Making a bootstrap see the offset charge of a circuit of four Josephson junctions on three islands

Superconducting islands 1, 2 and 3 and the ground, 0, are joined by the junctions 1–3 (area 0.5), 2–0, 2–3 (area 0.5) and 3–0. A junction of the default area, 1, has capacitance C and Josephson energy 0.5, in units of e²/2C. A further capacitance C joins each of 1–0, 2–0 and 3–0. H = 4(n − g)ᵀc⁻¹(n − g) + V, where c is the capacitance matrix in units of C, nⱼ = −i ∂/∂φⱼ counts Cooper pairs, with no cut-off, the offset charges are g = (0.25, 0.75, 0), and
  V = −0.5 cos φ₂ − 0.5 cos φ₃ − 0.25 cos(φ₁ − φ₃) − 0.25 cos(φ₂ − φ₃).
Bound the ground energy E₀.

Bounds, including those on the charging energy, ε and the shift, are rounded outwards (lower ones down, upper ones up). Gaps and percentages come from the printed numbers.

Here c = [1.5, 0, −0.5; 0, 2.5, −0.5; −0.5, −0.5, 3], so the charging energy at g = 0 is (116n₁² + 8n₁n₂ + 40n₁n₃ + 68n₂² + 24n₂n₃ + 60n₃²)/41. With the offsets it is (116n₁² + 8n₁n₂ + 40n₁n₃ + 68n₂² + 24n₂n₃ + 60n₃² − 64n₁ − 104n₂ − 28n₃ + 47)/41. With uⱼ = exp(iφⱼ), n − g has the same commutators as n, so squares alone can't prove more than the ground energy at g = 0. But charges are integers, which makes each of these products P nonnegative:
  n₁(n₁ − 1), n₂(n₂ − 1), n₃(n₃ − 1), (n₁ + n₂ − 1)(n₁ + n₂ − 2), (n₁ + n₃)(n₁ + n₃ − 1), (n₂ + n₃)(n₂ + n₃ − 1), (n₁ − n₃)(n₁ − n₃ − 1), (n₁ − n₂)(n₁ − n₂ + 1), (n₂ − n₃)(n₂ − n₃ − 1), (n₁ + n₂ + n₃ − 1)(n₁ + n₂ + n₃ − 2)

Subtracting
  1.2n₁(n₁ − 1) + 0.5n₂(n₂ − 1)
leaves the charging energy (668n₁² + 80n₁n₂ + 400n₁n₃ + 475n₂² + 240n₂n₃ + 600n₃² − 148n₁ − 835n₂ − 280n₃ + 470)/410, which is at least 0.2431 for all real n. Its offset can only raise the energy, so E₀ ≥ 0.2431 + min ε, where ε is the local energy of any exp F under (668n₁² + 80n₁n₂ + 400n₁n₃ + 475n₂² + 240n₂n₃ + 600n₃²)/410 + V. Take
  F = 0.33 cos φ₂ + 0.26 cos φ₃ + 0.1 cos(φ₁ − φ₃) + 0.11 cos(φ₂ − φ₃)
  ∂₁F = −0.1 sin(φ₁ − φ₃)
  ∂₂F = −0.33 sin φ₂ − 0.11 sin(φ₂ − φ₃)
  ∂₃F = −0.26 sin φ₃ + 0.1 sin(φ₁ − φ₃) + 0.11 sin(φ₂ − φ₃)
  ε = (−222142 − 41600 cos φ₁ − 247912 cos φ₂ − 247546 cos φ₃ − 62800 cos(φ₁ − φ₃) − 14080 cos(φ₁ − φ₂) + 103455 cos 2φ₂ + 41184 cos(φ₂ + φ₃) − 83784 cos(φ₂ − φ₃) + 81120 cos 2φ₃ − 10560 cos(φ₁ + φ₂ − φ₃) + 41600 cos(φ₁ − 2φ₃) + 10560 cos(φ₁ − φ₂ − φ₃) + 51546 cos(2φ₂ − φ₃) + 54912 cos(φ₂ − 2φ₃) + 17360 cos(2φ₁ − 2φ₃) + 14080 cos(φ₁ + φ₂ − 2φ₃) + 20207 cos(2φ₂ − 2φ₃))/1640000
A sum of squares proves ε ≥ −0.45, so E₀ ≥ −0.2069. On the charge states (0, 0, 0), (0, 0, 1), (0, 1, −1), (0, 1, 0), (0, 1, 1), (0, 2, 0),
  H = [47/41, −0.25, −0.125, −0.25, 0, 0; −0.25, 79/41, 0, −0.125, −0.25, 0; −0.125, 0, 75/41, −0.25, 0, 0; −0.25, −0.125, −0.25, 11/41, −0.25, −0.25; 0, −0.25, 0, −0.25, 67/41, −0.125; 0, 0, 0, −0.25, −0.125, 111/41],
and the vector (0.28, 0.13, 0.16, 1, 0.19, 0.1) gives E₀ ≤ 0.069.

Level L imposes ⟨O†O⟩ ≥ 0 on products of up to L of V's exponentials, or up to L − 1 and one charge, and ⟨O†PO⟩ ≥ 0 on products of up to L − 1. The duals are checked exactly. The gap is the distance to the best upper bound, relative to the shift E₀(g) − E₀(0) ≈ 0.241.

L | free moments | lower bound without P | with P | gap | seconds
1 | 38 | −0.35 | −0.16 | 0.83 | 0.06
2 | 340 | −0.2056 | 0.0318 | 0.035 | 6

A trial state with all |nⱼ| ≤ 9 gives E₀ ≤ 0.0402. At g = 0, the last bound without P and a similar trial state put E₀(0) in [−0.2056, −0.2005], so the shift lies in [0.2323, 0.2458]. At level 2 the heaviest term with P is about 1.3 O†PO, with P = n₁(n₁ − 1) and O ≈ 1 + 0.1u₃ − 0.1u₃⁻¹, rounded to tenths and without any smaller terms.

kept at level 2 (selected cases) | lower bound | part of the full gain
no P | −0.2056 | 0%
only ⟨P⟩ ≥ 0 | −0.0087 | 82.9%
only single islands' P | 0.0317 | 99.96%
only P = n₁(n₁ − 1) | −0.0411 | 69.3%
only P = n₂(n₂ − 1) | −0.1342 | 30.1%
only P = n₃(n₃ − 1) | −0.2056 | 0%
only P = (n₁ + n₂ − 1)(n₁ + n₂ − 2) | −0.2056 | 0%
only P = (n₁ + n₃)(n₁ + n₃ − 1) | −0.1543 | 21.6%
only P = (n₂ + n₃)(n₂ + n₃ − 1) | −0.1699 | 15.0%
only P = (n₁ + n₂ + n₃ − 1)(n₁ + n₂ + n₃ − 2) | −0.2056 | 0%
everything | 0.0318 | 100%

The last optimum without P has ⟨n⟩ = g, and its least ⟨P⟩ is ⟨n₁(n₁ − 1)⟩ = −0.18, which no integer charge allows.

As the first offset varies, with the products P shifted to follow it:

g₁ | E₀, from level 2 and a trial state
0 | [−0.1333, −0.1250]
0.2 | [−0.0284, −0.0203]
0.4 | [0.2917, 0.3013]
0.6 | [0.310, 0.323]
0.8 | [−0.0189, −0.0093]